Bose–Bose mixture on the stacked honeycomb lattice at filling 1/2 + 1/2

Each site of the infinite stacked honeycomb lattice (honeycomb layers directly above one another) holds any number of bosons a and b, with n = n_a + n_b. A site has 3 in-plane bonds and 2 interlayer bonds.
H = −Σ_in-plane K_ij − Σ_interlayer K_ij + Σ u_i, with K_ij = a_i†a_j + b_i†b_j + h.c. and u = 10n_a(n_a − 1) + 10n_b(n_b − 1) + 10n_a n_b.
Bound e, the lowest energy per site at mean density ⟨n_a⟩ = 1/2 and ⟨n_b⟩ = 1/2.

Bounds and percentage ranges are rounded outwards (lower ends down, upper ends up). Gaps and other percentages come from the printed numbers.

Anderson's bound writes H as a sum of overlapping cluster Hamiltonians h, each at least its lowest level. Single bonds need no chemical potential here. Each h conserves N = Σ n, so small N can be diagonalized (levels at or near the minimum are rounded down, to certified floors). For the tail of large N, h is bounded by a sum of one-site floors, since ±K_ij ≤ n_i + n_j, and minimizing over the composition gives u ≥ (15/2)n² − 10n.
An in-plane bond has h = −K₁₂ + 0.2(u₁ + u₂). On |a, b⟩, |ab, 0⟩ (symmetrized) it is [0, −2; −2, 2]. For N = 0…3 the lowest levels, with their (N_a, N_b), are 0, −1 (1, 0), −1.2361 (1, 1), 0.079 (2, 1). For whole n the floor is 1.5n² − 3n ≥ 2n − 4 on each end, so h ≥ 2N − 8, which is at least 0 from N = 4 on.
An interlayer bond has the same h as an in-plane bond.
So e ≥ 3/2 × (−1.2361) − 1.2361 ≥ −3.091.

For the star of bonds around a site, let h be 0.57u − 1.92n at the centre, plus the mean of 0.26u − 0.37n − 1.5K over its 3 in-plane neighbours, plus the mean of 0.17u − 0.25n − K over its 2 interlayer neighbours. For N = 0…8 the lowest levels, with their (N_a, N_b), are 0, −2.456 (1, 0), −3.309 (1, 1), −3.796 (2, 1), −4.166 (2, 2), −4.3249 (3, 2), −4.3241 (3, 3), −4.047 (4, 3), −3.589 (4, 4), and none is below −2.899 from there to N = 12. For whole n the floor is 4.275n² − 10.12n ≥ 1.7n − 7.545 on the centre, 0.65n² − 1.49n ≥ 1.7n − 3.78 on each of 3 tips and 0.6375n² − 1.475n ≥ 1.7n − 3.8 on each of 2 tips, so h ≥ 1.7N − 26.485, which is at least −4.385 from N = 13 on. The stars add up to H with u replaced by u − 2.54n, so e ≥ 2.54 − 4.385 ≥ −1.845.

Trial states bound e from above. The best Gutzwiller product of one-site states that was found has probabilities P(0), P(1), … ≈ 0.162, 0.682, 0.151, 0.005, <0.001, … with |⟨a⟩| = 0.57 and |⟨b⟩| = 0.57. From its unrounded amplitudes, on-site energy 2.028 and hopping −3.28 give e ≤ −1.252. Products of clusters of 2 sites, holding 1/3 of the in-plane bonds, give −1.280. Those of 3 sites, holding 2/9 of the in-plane bonds and 1/3 of the interlayer bonds, give −1.290.

In the table, a cluster's bonds first have equal weights within a class, each with its share of its ends. Then each u, n_a, n_b and bond gets its own weight. The chemical potential is optimized for every entry. Sectors up to the listed N are certified one by one, on symmetric states, which hold the lowest level by Perron–Frobenius. An asterisk means that the tail's floor is reached, so a higher N could do better. Gaps from the reweighted bounds to −1.290 are relative to T = 3.29, the size of the hopping energy in the cluster product.
clusters | sites | N ≤ | states in the largest sector | e ≥ (equal) | e ≥ (reweighted) | gap | seconds
bonds | 2, 2 | 18 | 50 | −3.091 | −3.091 | 55% | 3
pairs of adjacent bonds of one class | 3, 3 | 7 | 78 | −2.351 | −2.315 | 31% | 0.7
4-rings | 4 | 8 | 313 | −2.173 | −2.173 | 27% | 0.9
stars | 6 | 12 | 23907 | −1.799 | −1.784* | 15% | 44

For the stars, leaving the weights of n or of u unoptimized gives −1.796 or −1.799. With all weights free, also making equivalent sites agree on every P(n) up to n = 4 gives −1.782. Thus −1.782 ≤ e ≤ −1.290, and the Gutzwiller bound is too high by 1.1% to 17% of T.

With the hopping scaled by s, using reweighted 4-rings:
s | e ≥ | Gutzwiller e ≤
1/4 | −0.145 | 0.000
1/2 | −0.585 | −0.036
3/4 | −1.289 | −0.511
5/4 | −3.163 | −2.127
3/2 | −4.217 | −3.083
2 | −6.435 | −5.146
As e is concave in s, the true hopping energy at s = 1 is at least (−6.435 + 1.29)/1 = −5.145 and at most (−1.29 + 0.145)/0.75 < −1.526.